A moment bootstrap for the spinless t–V model on the dimerized chain at n = 1/4

Spinless fermions move on an infinite one-dimensional lattice with sites A and B in each cell. Each cell's bonds, with the far end's cell offset in brackets, are of two types:
  α (strong): A–B, with t = 1, V = 2
  β (weak): B–A(1), with t = 0.8, V = 1.6
Each site has two bonds.

  H = Σ_bonds [−t T_ij + V n_i n_j],

with T_ij = c†_i c_j + h.c. and n_i = c†_i c_i. There are n = 1/4 fermions per site, or 1/2 per cell, and e is the ground-state energy per site. Which families of operators raise the lower bound on e most?

Bounds on e are rounded outwards (lower ones down, upper ones up), and a tiny safety margin can shift even round values. Gaps and percentages come from the rounded bounds.

For any operators O_a, the matrix ⟨O_a† O_b⟩ is positive semidefinite. The expectation values (moments) of a ground state averaged over the symmetries of H obey this. So the least energy of all symmetric moments that do, and that have the given density, is a lower bound, which a sum of squares certifies. Sites are named by position, so B1 is site B of cell 1. The equation of motion
  [c(A1), H] = −0.8 c(B0) − c(B1) + 1.6 n(B0) c(A1) + 2 n(B1) c(A1)
suggests which O to try.

Positive density matrices on single bonds, kept throughout, give e ≥ −0.45001. At that optimum the amplitudes g = ⟨c†_i c_j⟩ around a site have Σg² = 2 × 0.250² ≈ 0.125, within Pauli's limit ⟨n⟩(1 − ⟨n⟩) = 0.250 × 0.750 ≈ 0.188. Operators are taken from windows: those of radius 0 to 15, counted in bonds, around the sites A0 B0 A1 B1 A2 B2 A3 B3 hold 8, 10, 12, 14, …, 36 and 38 sites. Taking as O every c_i and c†_i in the largest window gives −0.40618. With windows of radius 0, 1, 2, 3, 5, 8, 12 and 15 this bound is −0.41619, −0.41093, −0.41035, −0.40856, −0.40751, −0.40690, −0.40640 and −0.40618.

Upper bounds come from trial states. Uncorrelated sites, filled at random, have energy 0.1125. A Hartree–Fock state in a doubled cell (densities that differ by up to 0.13 on equivalent sites) gives e ≤ −0.38529. Matrix-product states of bond dimension 16 and 40 give e ≤ −0.39244 and −0.39248. A gap is the distance from a lower bound to −0.39248, relative to the energy 0.1125 + 0.39248 = 0.50498 gained over the uncorrelated sites.

Each round now tries every remaining family and keeps the best. One-site operators fill the window of radius 7, and the others that of radius 6, which has 19 bonds. Here a pair i, j is a bond; a triple i, j, k is any three connected sites; l is two bonds from i; ñ_i = n_i − ½. Adjoints are included. The 6-site ρ is the density matrix of the sites A0 B0 A1 B1 A2 B2. A ground state also has ⟨[H, O]⟩ = 0, which is tried for number-conserving O of low degree whose equation needs no new moments. Each entry is the rise of the rounded lower bound, in percent of the distance 0.01370 from −0.40618 to the upper bound, and 0 stands for anything under 0.05.
family | new moments at first | round 1 | round 2 | round 3 | round 4 | round 5 | round 6
{n_i, c†_i c_j} | 117 | 0 | 14.4 | 2.0 | 0.4 | 0.2 | kept
c_i c_j | 26 | 0 | 0 | 0 | 0 | 0 | 0
ñ_i c_j | 190 | 31.3 | 19.6 | 2.6 | 1.3 | kept | kept
ñ_i ñ_j | 26 | 0 | 0 | 0 | 0 | 0 | 0.7
c†_i c_j c_k | 321 | 0 | 29.1 | kept | kept | kept | kept
c†_i c_l | 50 | 0 | 0 | 0 | 0 | 0 | 0.5
ñ_i c_l | 185 | 0 | 18.6 | 4.3 | kept | kept | kept
6-site ρ | 241 | 46.0 | kept | kept | kept | kept | kept
⟨[H, O]⟩ = 0 | 0 | no equations | 4.4 | 0 | 0 | 0.1 | 0.1
Once 6-site ρ is in, the gain from c†_i c_j c_k grows from 0% to 29.1%. Once 6-site ρ is in, the gain from ñ_i c_l grows from 0% to 18.6%. Most of what ñ_i c_j offered in round 2 is also supplied by c†_i c_j c_k. Most of what ñ_i c_l offered in round 2 is also supplied by c†_i c_j c_k.

In the ladder each row adds to those above it. The last columns are some uncertified means at one optimum. Sums and limits use their unrounded values.
added | moments | largest matrix | seconds for this solve alone | lower bound | gap | T_ij on α | n_i n_j on α | T_ij on β | n_i n_j on β | Σg² | Pauli's limit
bonds only | 5 | 2 | <0.1 | −0.45001 | 11% | 0.500 | 0.000 | 0.500 | 0.000 | 0.125 | 0.188
c_i | 58 | 38 | <0.1 | −0.40618 | 2.7% | 0.462 | 0.000 | 0.438 | 0.000 | 0.101 | 0.188
6-site ρ | 299 | 38 | 0.2 | −0.39988 | 1.5% | 0.459 | 0.001 | 0.433 | 0.002 | 0.100 | 0.188
c†_i c_j c_k | 584 | 92 | 0.9 | −0.39590 | 0.68% | 0.457 | 0.002 | 0.434 | 0.004 | 0.099 | 0.188
ñ_i c_l | 914 | 128 | 3 | −0.39531 | 0.56% | 0.456 | 0.002 | 0.433 | 0.005 | 0.099 | 0.188
ñ_i c_j | 1356 | 166 | 6 | −0.39513 | 0.52% | 0.456 | 0.002 | 0.433 | 0.005 | 0.099 | 0.188
{n_i, c†_i c_j} | 1452 | 166 | 8 | −0.39510 | 0.52% | 0.457 | 0.002 | 0.433 | 0.005 | 0.099 | 0.188
ñ_i ñ_j | 1531 | 166 | 8 | −0.39501 | 0.50% | 0.457 | 0.003 | 0.433 | 0.005 | 0.099 | 0.188
all the others at once | 1708 | 166 | 9 | −0.39486 | 0.47% | 0.457 | 0.003 | 0.434 | 0.005 | 0.099 | 0.188

From the bound −0.39501 after round 6, leaving out c_i costs 0.00071; 6-site ρ costs 0.00050; ñ_i c_l costs 0.00020; c†_i c_j c_k costs 0.00018; {n_i, c†_i c_j} costs 0.00012; ñ_i c_j costs 0.00010; ñ_i ñ_j costs 0.00009.

Result: −0.39486 ≤ e ≤ −0.39248, a gap of 0.47%. The best mean-field energy found, −0.38529, is too high by 0.00719 to 0.00957.